Ising model on the fcc lattice, with J₁, J₂, J₃, J₅, J₆ and J₇

The infinite fcc lattice consists of the integer points (x, y, z) with x + y + z even, with metric R² = x² + y² + z². Each site has a spin σ = ±1, and H = Σ J σᵢσⱼ, counting each pair once, with couplings labelled by symmetry class.

class | R² | example | pairs per site
1 | 2 | (0,0,0) to (1,1,0) | 6
2 | 4 | (0,0,0) to (2,0,0) | 3
3 | 6 | (0,0,0) to (2,1,1) | 12
5 | 10 | (0,0,0) to (3,1,0) | 12
6 | 12 | (0,0,0) to (2,2,2) | 4
7 | 14 | (0,0,0) to (3,2,1) | 24

Bound the ground-state energy per site, E₀, for (J₁, J₂, J₃, J₅, J₆, J₇) = (4, −2, 3, −4, 3, −1), (20, 15, 16, 9, 14, 3) and (10, −6, 7, −8, −2, 11).

With spatial averages C = ⟨σᵢσⱼ⟩, the energy per site is E = 6J₁C₁ + 3J₂C₂ + 12J₃C₃ + 12J₅C₅ + 4J₆C₆ + 24J₇C₇. An inequality that holds in every state of a small cluster can be averaged over all the cluster's symmetry images. That makes it a linear constraint on these moments in any configuration, periodic or not. Below, a, b, c, … are the values on a cluster's sites, in order, and brackets give the classes of their pairs. Each step adds a constraint that the last optimum violates, and minimizes E again. The steps were picked from a wider search, with the final certificate known.

For (4, −2, 3, −4, 3, −1), E = 24C₁ − 6C₂ + 36C₃ − 48C₅ + 12C₆ − 24C₇. Term by term, E ≥ −150 at the moments (C₁, C₂, C₃, C₅, C₆, C₇) = (−1, 1, −1, 1, −1, 1).
On the triangle a (0,−2,0), b (1,1,0), c (3,0,1) [bc in class 3; ab in 5; ac in 7], ⟨(b+c−a)²⟩ = 3 + 2C₃ − 2C₅ − 2C₇ ≥ 1, as the sum is odd, so L₁ = 1 + C₃ − C₅ − C₇ ≥ 0. It was −2 at the last optimum; now linear programming gives E ≥ −102 at (−1, 1, −1, 1, −1, −1).
On the triangle a (0,0,0), b (3,1,0), c (0,1,1) [ac in 1; ab, bc in 5], (a−b+c)² ≥ 1 gives L₂ = 1 + C₁ − 2C₅ ≥ 0. It was −2; now E ≥ −78 at (−1, 1, −1, 0, −1, 0).
On (0,0,0), (1,1,0), (2,2,2) [ab in 1; bc in 3; ac in 6], (a+b+c)² ≥ 1 gives L₃ = 1 + C₁ + C₃ + C₆ ≥ 0. It was −2; now E ≥ −54 at (−1, 1, −1, 0, 1, 0).
On (1,2,−1), (0,0,0), (2,1,1) [all pairs in class 3], (a+b+c)² ≥ 1 gives L₄ = 1 + 3C₃ ≥ 0. It was −2, but (−1, 1, −1/3, 0, 1/3, 2/3) still reaches −54.
On (−2,0,0), (0,0,0), (1,2,1) [ab in 2; bc in 3; ac in 7], (b+c−a)² ≥ 1 gives L₅ = 1 − C₂ + C₃ − C₇ ≥ 0. It was −1; now E ≥ −52 at (1/3, 2/3, −1/3, 2/3, −1, 0).
On (0,0,0), (1,3,0), (3,1,2) [ab in 5; bc in 6; ac in 7], (b+c−a)² ≥ 1 gives L₆ = 1 − C₅ + C₆ − C₇ ≥ 0. It was −2/3; now E ≥ −50 at (−1/3, 1/3, −1/3, 1/3, −1/3, 1/3).
On a (0,−1,−1), b (−2,0,0), c (0,0,0), d (1,1,0), e (1,0,1) [ac, cd, ce, de in 1; bc in 2; ab, ad, ae in 3; bd, be in 5], ⟨(a−b+c+d+e)²⟩ = 5 + 8C₁ − 2C₂ + 2C₃ − 4C₅ ≥ 1, so L₇ = 2 + 4C₁ − C₂ + C₃ − 2C₅ ≥ 0. It was −2/3; now E ≥ −238/5 at (−1/15, 7/15, −1/3, 7/15, −1/3, 1/5).
On a (1,0,−1), b (0,0,0), c (2,0,0), d (1,1,0), e (1,3,0), f (1,0,1) [ab, ac, ad, bd, bf, cd, cf, df in 1; af, bc, de in 2; ae, be, ce, ef in 5], ⟨(a+b+c+d−2e+f)²⟩ = 9 + 16C₁ − 16C₅ ≥ 1, so L₈ = 1 + 2C₁ − 2C₅ ≥ 0. It was −1/15; now E ≥ −47 at (0, 1/2, −1/3, 1/2, −1/3, 1/6).
On a (0,−2,0), b (0,0,0), c (1,1,0), d (2,1,1), e (3,−1,2), add these lines, whose means follow the arrows:
  bc + cd → 2C₁
  −ab → −C₂
  bd + de → 2C₃
  −ac → −C₅
  ce → C₆
  be − (ad + ae) → −C₇
Over 2⁵ states the least sum is −2, so L₉ = 2 + 2C₁ − C₂ + 2C₃ − C₅ + C₆ − C₇ ≥ 0. It was −1/6; now E ≥ −46 at (0, 1/3, −1/3, 1/2, −1/3, 1/6).
The certificate is E + 46 = 12L₁ + 12L₂ + 4L₄ + 6L₆ + 6L₉, in which no term is negative. From above, a search of periodic cells suggests σ = +1 only where z ≡ 0 mod 3 (3-site cell). Per cell 8 of 18, 2 of 9, 24 of 36, 8 of 36, 8 of 12 and 32 of 72 pairs are antiparallel, and the moments are (1/9, 5/9, −1/3, 5/9, −1/3, 1/9), so E₀ = −46.
Relative to the ordering energy (a uniformly random configuration’s energy minus this one’s), 46, the gap went 226%, 122%, 70%, 17%, 17%, 13%, 8.7%, 3.5%, 2.2%, 0, and dropping one constraint reopens it to 13% (L₁), 8.7% (L₂), 17% (L₄), 8.7% (L₆) or 2.2% (L₉). The simpler choice of σ = −1 only where x + y − z ≡ 0 mod 4 (2-site cell, L1₁ order) has moments (0, −1, 0, 0, −1, 0), so the certificate's nonzero terms are L₁ = 1, L₂ = 1, L₄ = 1 and L₉ = 2, and it lies 12·1 + 12·1 + 4·1 + 6·2 = 40 above the lower bound.

For (20, 15, 16, 9, 14, 3), E = 120C₁ + 45C₂ + 192C₃ + 108C₅ + 56C₆ + 72C₇. With L₁ to L₉, E ≥ −1171/3 at (−1, −1, −1/3, −1, 1/3, −1).
On a (1,2,−1), b (0,0,0), c (2,0,0), d (1,2,1), e (−1,1,2) [ad, bc in 2; ab, ac, bd, be, cd, de in 3; ae, ce in 7], ⟨(a+b+c+d+e)²⟩ = 5 + 4C₂ + 12C₃ + 4C₇ ≥ 1, so L₁₀ = 1 + C₂ + 3C₃ + C₇ ≥ 0. It was −2; now E ≥ −300 at (−1, 0, 0, −1, 0, −1).
On a (0,1,−1), b (2,1,−1), c (0,0,0), d (2,0,0), e (1,1,0), f (1,0,1), g (1,2,1) [ac, ae, bd, be, ce, cf, de, df, ef, eg in 1; ab, cd, fg in 2; ad, af, ag, bc, bf, bg, cg, dg in 3], ⟨(a+b+c+d+e+f+g)²⟩ = 7 + 20C₁ + 6C₂ + 16C₃ ≥ 1, so L₁₁ = 3 + 10C₁ + 3C₂ + 8C₃ ≥ 0. It was −7; now E ≥ −773/3 at (−1/3, 1, −1/3, −1, −1/3, −1).
On a (1,2,−1), b (2,0,0), c (1,1,0), d (−1,0,1), e (0,2,2), add:
  ac + bc → 2C₁
  ab + cd + ce + de → 4C₃
  ae + bd → 2C₅
  ad + be → 2C₆
Over 2⁵ states the least sum is −2, so L₁₂ = 1 + C₁ + 2C₃ + C₅ + C₆ ≥ 0. It was −4/3; now E ≥ −1077/5 at (−4/15, −1, 1/3, −1, −2/5, −1).
On a (1,2,−1), b (0,0,0), c (3,1,0), d (3,0,1), e (0,1,1), f (2,2,2), add:
  be + cd → 2C₁
  2(ab + df) + ac + ae + cf + ef → 8C₃
  2(af + bd) + bc + de → 6C₅
  2(ad + bf) → 4C₆
Over 2⁶ states the least sum is −4, so L₁₃ = 2 + C₁ + 4C₃ + 3C₅ + 2C₆ ≥ 0. It was −11/15; now E ≥ −2923/15 at (−4/15, −1, 1/3, −1, −1/30, −1).
On a (0,1,−1), b (0,0,0), c (3,1,0), d (3,0,1), e (2,3,1), f (0,0,2), g (1,3,2), add:
  ab + cd + eg → 3C₁
  bf → C₂
  ce → C₃
  ac + af + bc + bd + de + df + fg → 7C₅
  ae + cg → 2C₆
  ad + ag + be + bg + cf + dg + ef → 7C₇
Over 2⁷ states the least sum is −3, so L₁₄ = 3 + 3C₁ + C₂ + C₃ + 7C₅ + 2C₆ + 7C₇ ≥ 0. It was −188/15; now E ≥ −101 at (0, −1, 0, 0, −1, 0).
The certificate is E + 101 = (8/17)L₃ + (279/17)L₁₀ + (117/17)L₁₁ + (240/17)L₁₂ + (217/17)L₁₃ + (135/17)L₁₄. Take σ = −1 only where x + y − z ≡ 0 mod 4 (2-site cell, L1₁ order). Per cell 6 of 12, 6 of 6, 12 of 24, 12 of 24, 8 of 8 and 24 of 48 pairs are antiparallel, which matches the optimum, so E₀ = −101.
Relative to the ordering energy, 101, the gap went 286%, 197%, 155%, 113%, 93%, 0, and dropping one constraint reopens it to 22% (L₁₀), 73% (L₁₁), 2.3% (L₁₂), 14% (L₁₃) or 93% (L₁₄). Dropping just L₃ costs nothing. The simpler choice of σ = +1 everywhere has moments (1, 1, 1, 1, 1, 1), so the certificate's nonzero terms are L₃ = 4, L₁₀ = 6, L₁₁ = 24, L₁₂ = 6, L₁₃ = 12 and L₁₄ = 24, and it lies (8/17)·4 + (279/17)·6 + (117/17)·24 + (240/17)·6 + (217/17)·12 + (135/17)·24 = 694 above the lower bound.

For (10, −6, 7, −8, −2, 11), E = 60C₁ − 18C₂ + 84C₃ − 96C₅ − 8C₆ + 264C₇. With L₁ to L₁₄, E ≥ −1094/3 at (1/9, 1, −1/3, 5/9, 1, −1).
On a (0,0,0), b (2,0,0), c (1,3,0), d (3,0,1), e (0,1,3), add:
  bd → C₁
  −ab → −C₂
  bc − (ac + ad + ae) → −2C₅
  be + cd + ce + de → 4C₇
Over 2⁵ states the least sum is −2, so L₁₅ = 2 + C₁ − C₂ − 2C₅ + 4C₇ ≥ 0. It was −4; now E ≥ −2166/13 at (37/39, −1, 1/3, −1/39, 1, −1).
On a (0,0,0), b (3,1,0), c (3,2,1), d (0,3,1), e (1,0,3), add:
  −bc → −C₁
  −(ab + ad + ae + cd) → −4C₅
  −ce → −C₆
  ac + bd + be + de → 4C₇
Over 2⁵ states the least sum is −2, so L₁₆ = 2 − C₁ − 4C₅ − C₆ + 4C₇ ≥ 0. It was −50/13; now E ≥ −12478/81 at (−41/243, 25/81, −68/243, −43/243, 1, −38/81).
On a (0,1,−1), b (0,2,0), c (1,3,0), d (3,0,1), e (2,0,2), add:
  ab + bc + de → 3C₁
  ac → C₃
  be → C₆
  ad + ae + bd + cd + ce → 5C₇
Over 2⁵ states the least sum is −2, so L₁₇ = 2 + 3C₁ + C₃ + C₆ + 5C₇ ≥ 0. It was −32/243; now E ≥ −8750/57 at (−17/171, 67/171, −52/171, −35/171, 1, −82/171).
On the sites of L₁₄, add:
  ab − (cd + eg) → −C₁
  −bf → −C₂
  ce → C₃
  bd − (ac + af + bc + de + df + fg) → −5C₅
  −(ae + cg) → −2C₆
  ad + ag + bg + cf + dg + ef − be → 5C₇
Over 2⁷ states the least sum is −3, so L₁₈ = 3 − C₁ − C₂ + C₃ − 5C₅ − 2C₆ + 5C₇ ≥ 0. It was −166/171; now E ≥ −3365/24 at (13/48, 23/48, −1/3, −1/16, −1/12, −23/48).
On a (0,1,−1), b (2,1,−1), c (1,2,−1), d (0,0,0), e (2,0,0), f (0,2,0), g (2,2,0), k (0,−1,1), l (2,−1,1), m (0,1,1), o (2,1,1), p (1,−1,2), r (0,0,2), s (2,0,2), add:
  −2(ad + be + dk + el + fm + go + mr + os) − 4(af + bg + kr + ls) → −32C₁
  2(am + bo + df + dr + eg + es + km + lo) − 4(ab + fg + kl + rs) → 0, in class 2
  4(ag + bf + ks + lr) + 2(ae + bd + dl + do + ek + em + fo + gm + ms + or) + cd + ce + cm + co + dp + ep + mp + op → 44C₃
  −4(ar + bs + fk + gl) → −16C₅
  −4(al + bk + fs + gr) → −16C₆
  4(as + br + fl + gk) → 16C₇
  4(ak + bl + fr + gs) − 2(ao + bm + dg + ds + ef + er + ko + lm) → 0, in a further class 4, with R² = 8
Over 2¹⁴ states the least sum is −20, so L₁₉ = 5 − 8C₁ + 11C₃ − 4C₅ − 4C₆ + 4C₇ ≥ 0. It was −13/6; now E ≥ −11654/87 at (−1/87, 9/29, −1/3, 23/87, −17/87, −25/87).
On a (0,−1,−1), b (−1,0,−1), c (2,1,−1), d (1,2,−1), e (−1,−1,0), f (0,0,0), g (1,1,0), k (2,2,0), l (2,−1,1), m (1,0,1), o (0,1,1), p (−1,2,1), r (1,−1,2), s (2,0,2), t (−1,1,2), u (0,2,2), add:
  4(fg + fm + fo + gm + go + mo) + af + bf + cg + dg + ef + gk + lm + mr + ms + op + ot + ou − (ab + ae + be + cd + ck + dk + lr + ls + pt + pu + rs + tu) → 24C₁
  5(ag + am + bg + bo + cf + cm + df + do + em + eo + fl + fp + fr + ft + gl + gp + gs + gu + km + ko + mt + mu + or + os) → 120C₃
  −2(ad + ar + bc + bt + cs + du + el + ep + kl + kp + ru + st) → −24C₅
  4(ak + ap + as + at + bk + bl + br + bu + ce + cp + cr + cu + de + dl + ds + dt + es + eu + kr + kt + lt + lu + pr + ps) → 96C₇
  ao + bm + co + dm + eg + fk + fs + fu + gr + gt + lo + mp − (ac + al + bd + bp + cl + dp + er + et + ks + ku + rt + su) → 0, in class 4
Over 2¹⁶ states the least sum is −72, so L₂₀ = 3 + C₁ + 5C₃ − C₅ + 4C₇ ≥ 0. It was −8/87; now E ≥ −52034/389 at (5/389, 121/389, −119/389, 85/389, −59/389, −123/389).
The certificate is E + 52034/389 = (2472/389)L₁₅ + (1098/389)L₁₆ + (11598/389)L₁₇ + (4530/389)L₁₈ + (1138/389)L₁₉ + (806/389)L₂₀. Take σ = −1 only where y ≡ 0 mod 2 (2-site cell, L1₀ order). Per cell 8 of 12, 0 of 6, 16 of 24, 16 of 24, 0 of 8 and 32 of 48 pairs are antiparallel, and the moments are (−1/3, 1, −1/3, −1/3, 1, −1/3), so −52034/389 ≤ E₀ ≤ −130. The gap, (1098/389)·(4/3) = 1464/389, comes from L₁₆ = 4/3. The search did not close it.
Relative to the ordering energy, 130, the gap went 181%, 28%, 18%, 18%, 7.9%, 3.0%, 2.9%, and dropping one constraint widens it to 6.2% (L₁₅), 4.6% (L₁₆), 14% (L₁₇), 9.2% (L₁₈), 6.6% (L₁₉) or 3.0% (L₂₀). The simpler choice of σ = +1 everywhere has moments (1, 1, 1, 1, 1, 1), so the certificate's nonzero terms are L₁₅ = 4, L₁₇ = 12, L₁₉ = 4 and L₂₀ = 12, and it lies (2472/389)·4 + (11598/389)·12 + (1138/389)·4 + (806/389)·12 = 163288/389 above the lower bound.

The searches whose results were kept took 2 s.